The monomer–dimer gas on a two-dimensional net with coordination 4

The infinite net has sites A, B, C and D in each cell (r₁,r₂). The bonds are A–B, A–C, A–C(0,−1), A–D(−1,−1), B–C, B–D, B–D(0,−1), C–D and their translates, where a bare letter means cell 0. Dimers cover bonds, no two sharing a site, with activity z = 1/2. Bound the pressure p = lim (ln Z)/N per site.

Bounds are rounded outwards (lower ones down, upper ones up). Gaps and percentages come from the printed numbers.

By Heilmann–Lieb the matching polynomial's roots are real, with squares x ≤ 4(4 − 1) = 12. So p is the mean of g(x) = ½ ln(1 + (1/2)x), whose derivatives alternate in sign. By Godsil, ⟨xᵏ⟩ counts closed walks of length 2k on the tree of self-avoiding paths.

From A or D, the paths of 1, 2, … steps number 4, 12, 34, 88, 240, and the closed walks of 2, 4, … steps 4, 4² + 4×3 = 28, 4³ + 2×4×12 + 4×3² + 34 = 230, then 2034 and 18770.
From B or C, the paths of 1, 2, … steps number 4, 12, 32, 90, 238, and the closed walks of 2, 4, … steps 4, 4² + 4×3 = 28, 4³ + 2×4×12 + 4×3² + 32 = 228, then 1998 and 18298.
With two rings of 3 bonds per cell, the mean first departs from that on the tree of all non-reversing paths at k = 3: 232 − 6×2/4 = 229.

For k = 0, 1, …, the moments mₖ = ⟨xᵏ⟩ begin 1, 4, 28, 229, 2016, 18534, 175354, 1693374. The means of (12 − x)xᵏ begin 8, 20, 107, 732, 5658, 47054.

A Gauss, Radau or Lobatto rule replaces the spectrum by a few weighted nodes with the same moments up to order K, fixing none, one or both ends of x's range as nodes. The others are the roots of a polynomial that is orthogonal under the weight which vanishes at those ends. The rule integrates a Hermite interpolant of g, whose remainder has one sign, so rules with a node at 0 give lower bounds and the others upper bounds.
K = 1: Lobatto gives (2/3) g(0) + (1/3) g(12), so p ≥ 0.324.
   Gauss gives g(4), so p ≤ 0.550.
K = 2: Radau gives (3/7) g(0) + (4/7) g(7), so p ≥ 0.429.
   Radau gives (16/19) g(5/2) + (3/19) g(12) ≈ 0.34144 + 0.15362, so p ≤ 0.496.
K = 3: Lobatto gives (38/107) g(0) + 0.5622 g(107/20) + (11/133) g(12) ≈ 0 + 0.366 + 0.080, so p ≥ 0.446.
   Gauss, from the roots of 4x² − 39x + 44, gives 0.62245 g((39 − √817)/8) + 0.37755 g((39 + √817)/8) ≈ 0.1561 + 0.3121, so p ≤ 0.469.
K = 4: Radau, from the roots of 132x² − 1652x + 4007, gives 0.2733 g(0) + 0.4556 g(3.291) + 0.2711 g(9.224) ≈ 0 + 0.2216 + 0.2338, so p ≥ 0.4554.
   Radau, from the roots of 456x² − 3716x + 3191, gives 0.54717 g(0.97549) + 0.40770 g(7.1736) + 0.045130 g(12) ≈ 0.1087 + 0.3105 + 0.0439, so p ≤ 0.4631.
K = 5: Lobatto, from the roots of 3191x² − 34836x + 69582, gives 0.24117 g(0) + 0.42114 g(2.6319) + 0.31243 g(8.2850) + 0.025257 g(12) ≈ 0 + 0.1768 + 0.2558 + 0.0246, so p ≥ 0.4572.
   Gauss, from the roots of 1095x³ − 16764x² + 63074x − 33659, gives 0.4468 g(0.6370) + 0.34934 g(4.9771) + 0.20388 g(9.6955) ≈ 0.06177 + 0.21825 + 0.18003, so p ≤ 0.4601.
K = 6: Radau, from the roots of 33659x³ − 606672x² + 3082286x − 3808166, gives 0.1990 g(0) + 0.3598 g(1.824) + 0.28136 g(6.2061) + 0.15986 g(9.9938) ≈ 0 + 0.11660 + 0.19860 + 0.14317, so p ≥ 0.4583.
   Radau, from the roots of 201373x³ − 2767308x² + 9027346x − 3981250, gives 0.4063 g(0.5211) + 0.33397 g(4.2106) + 0.2456 g(9.011) + 0.01408 g(12) ≈ 0.04704 + 0.18921 + 0.20947 + 0.01370, so p ≤ 0.4595.

Gaps are relative to the last row's midpoint, p ≈ 0.459, and some odd K are skipped.
K | p ≥ | p ≤ | gap/p
6 | 0.4583 | 0.4595 | 0.26%
7 | 0.45860 | 0.45902 | 0.092%
8 | 0.45876 | 0.45893 | 0.037%
10 | 0.458823 | 0.458848 | 0.0054%
12 | 0.4588322 | 0.4588362 | 0.00087%
14 | 0.45883368 | 0.45883433 | 0.00014%
15 | 0.45883381 | 0.45883408 | 5.9×10⁻⁵%
These rules and 16 exact moments took 1 s. The Mayer series begins 1 − 7/4 + 229/48 − 63/4 ≈ −11.73, with growing terms. Over a range of z, K = 8 gives:
z | p ≥ | p ≤
1/8 | 0.182522 | 0.182523
1/4 | 0.299499 | 0.299509
1/2 | 0.45876 | 0.45893
1 | 0.6581 | 0.6596
2 | 0.8910 | 0.8975
5 | 1.234 | 1.262

The covered share of the sites is ρ = ⟨zx/(1 + zx)⟩. Its derivatives in x alternate too, and the rules without the top node are Padé approximants. These are the first few.
ρ ≤ 4z/(1 + 4z) ≤ 0.6667
ρ ≥ 4z/(1 + 7z) ≥ 0.4444
ρ ≤ (16z + 44z²)/(4 + 39z + 44z²) ≤ 0.5508
ρ ≥ (528z + 2912z²)/(132 + 1652z + 4007z²) ≥ 0.5061
ρ ≤ (4380z + 36396z² + 33659z³)/(1095 + 16764z + 63074z² + 33659z³) ≤ 0.5262
K = 15 gives 0.5202295 ≤ ρ ≤ 0.5202329. The Bethe approximation, which ignores rings, gives p ≈ 0.4602, and that lies 0.30% of p above the upper bound. As z → ∞, the upper rule for ½⟨ln x⟩ puts the entropy of close-packed dimers at most 0.3144 per site, where the Brègman–Kahn–Lovász bound ln(4!)/8 is 0.3973.